A Schur complement for the spin-1/2 XXZ model on the complete bipartite graph of 3 + 4 sites

The bonds ⟨ij⟩ are 1–4, 1–5, 1–6, 1–7, 2–4, 2–5, 2–6, 2–7, 3–4, 3–5, 3–6, 3–7. H = Σ J [SᵢˣSⱼˣ + SᵢʸSⱼʸ + Δ SᵢᶻSⱼᶻ], in the sector whose total Sᶻ is N below its maximum. Enclose the lowest eigenvalue E₀ for
  (a) N = 3; J = 4; Δ = 1
  (b) N = 3; J = 4; Δ = −1/2
  (c) N = 3; J = 4; Δ = −2
  (d) N = 3; J = 4; Δ = 3

Bounds, including intermediate ones, are rounded outwards (lower ones down, upper ones up). Percentages come from the rounded numbers as printed.

(a) Turn sites 1, 2 and 3 by π about z, which reverses the sign of the transverse terms (Marshall). No off-diagonal element is positive, so by Perron–Frobenius some ground state is nonnegative and has every symmetry. Up to the site permutations (4 5 6 7), (1 2), (1 3) and (4 5), the amplitudes (with their weights) are ψ₁ on ↓↓↓↑↑↑↑ (1), ψ₂ on ↓↓↑↓↑↑↑ (12), ψ₃ on ↓↑↑↓↓↑↑ (18), ψ₄ on ↑↑↑↓↓↓↑ (4). The weight w counts the configurations that share an amplitude. H is symmetric for the squared norm Σ wψ², and ⟨H⟩ = Σ wψ(Hψ)/Σ wψ². On the amplitudes, H acts as
  (Hψ)₁ = −12ψ₁ − 24ψ₂
  (Hψ)₂ = −2ψ₁ − 2ψ₂ − 12ψ₃
  (Hψ)₃ = −8ψ₂ − 4ψ₄
  (Hψ)₄ = −18ψ₃ − 6ψ₄

Single out ψ₁, which has the lowest diagonal entry. Call its index a, and write Hₐₖ for the coefficient of ψₖ in (Hψ)ₐ. The block Q of the other amplitudes has no positive off-diagonal element. So for any positive vector u, it exceeds the diagonal matrix of the ratios dₖ = (Qu)ₖ/uₖ by a sum of squares. Eliminating those amplitudes then proves H ≥ E, if E is below every dₖ and Σₖ HₐₖHₖₐ/(dₖ − E) ≤ Hₐₐ − E. With u = (3, 2, 3) the ratios are −10, −18, −18, and E = −18.01 passes:
  48/(−10 + 18.01) ≤ 5.9926 ≤ −12 + 18.01 = 6.01.

For an upper bound, ψ = (12, 3, 2, 3) has Hψ = (−216, −54, −36, −54) and ⟨H⟩ = (−2592 − 1944 − 1296 − 648)/(144 + 108 + 72 + 36) = −18. Second-order perturbation theory, Hₐₐ − Σₖ HₐₖHₖₐ/(Hₖₖ − Hₐₐ), gives −12 − 24/5 = −16.8, provably too high.

Hence −18.01 ≤ E₀ ≤ −18, a gap of 0.17% of the trial energy's depth below the best unsymmetrized configuration (at −12). Numerically (uncertified) E₀ ≈ −18.0000, so the lower bound has all of the slack.

(b) Now
  (Hψ)₁ = 6ψ₁ − 24ψ₂
  (Hψ)₂ = −2ψ₁ + ψ₂ − 12ψ₃
  (Hψ)₃ = −8ψ₂ − 4ψ₄
  (Hψ)₄ = −18ψ₃ + 3ψ₄

Single out ψ₃. With u = (22, 17, 18) the ratios are −138/11, −27/17, 3, and E = −12.96 passes:
  96/(−27/17 + 12.96) + 72/(3 + 12.96) ≤ 12.9533 ≤ 12.96.

For an upper bound, ψ = (9, 7, 7, 8) has Hψ = (−114, −95, −88, −102) and ⟨H⟩ = (−1026 − 7980 − 11088 − 3264)/(81 + 588 + 882 + 256) ≤ −12.9263. Second-order perturbation theory gives −96 − 24 = −120, provably too low.

Hence −12.96 ≤ E₀ ≤ −12.9263, a gap of 0.26% of the trial energy's depth below the best unsymmetrized configuration (at 0). Numerically E₀ ≈ −12.9371, so the lower bound has 68% of the slack.

(c) Now
  (Hψ)₁ = 24ψ₁ − 24ψ₂
  (Hψ)₂ = −2ψ₁ + 4ψ₂ − 12ψ₃
  (Hψ)₃ = −8ψ₂ − 4ψ₄
  (Hψ)₄ = −18ψ₃ + 12ψ₄

Single out ψ₃. With u = (1, …, 1) the ratios are 0, 2, 12, and E = −10.72 passes:
  96/(2 + 10.72) + 72/(12 + 10.72) ≤ 10.7162 ≤ 10.72.

With u = (7, 10, 9) the ratios are −72/7, 13/5, 12, and E = −10.52 passes:
  96/(13/5 + 10.52) + 72/(12 + 10.52) ≤ 10.5143 ≤ 10.52.

For an upper bound, ψ = (6, 8, 9, 7) has Hψ = (−48, −88, −92, −78) and ⟨H⟩ = (−288 − 8448 − 14904 − 2184)/(36 + 768 + 1458 + 196) ≤ −10.5061. Second-order perturbation theory gives −24 − 6 = −30, provably too low.

Hence −10.52 ≤ E₀ ≤ −10.5061, a gap of 0.13% of the trial energy's depth below the best unsymmetrized configuration (at 0). Numerically E₀ ≈ −10.5136, so the upper bound has 54% of the slack.

(d) Now
  (Hψ)₁ = −36ψ₁ − 24ψ₂
  (Hψ)₂ = −2ψ₁ − 6ψ₂ − 12ψ₃
  (Hψ)₃ = −8ψ₂ − 4ψ₄
  (Hψ)₄ = −18ψ₃ − 18ψ₄

Single out ψ₁. With u = (1, …, 1) the ratios are −18, −12, −36, and E = −38.37 passes:
  48/(−18 + 38.37) ≤ 2.3565 ≤ −36 + 38.37 = 2.37.

With u = (3, 1, 1) the ratios are −10, −28, −36, and E = −37.74 passes:
  48/(−10 + 37.74) ≤ 1.7304 ≤ −36 + 37.74 = 1.74.

For an upper bound, ψ = (16, 1, 0, 0) has Hψ = (−600, −38, −8, 0) and ⟨H⟩ = (−9600 − 456)/(256 + 12) = −2514/67 ≤ −37.5223. Second-order perturbation theory gives −36 − 8/5 = −37.6, within the bounds.

Hence −37.74 ≤ E₀ ≤ −37.5223, a gap of 14% of the trial energy's depth below the best unsymmetrized configuration (at −36). Numerically E₀ ≈ −37.6643, so the upper bound has 65% of the slack.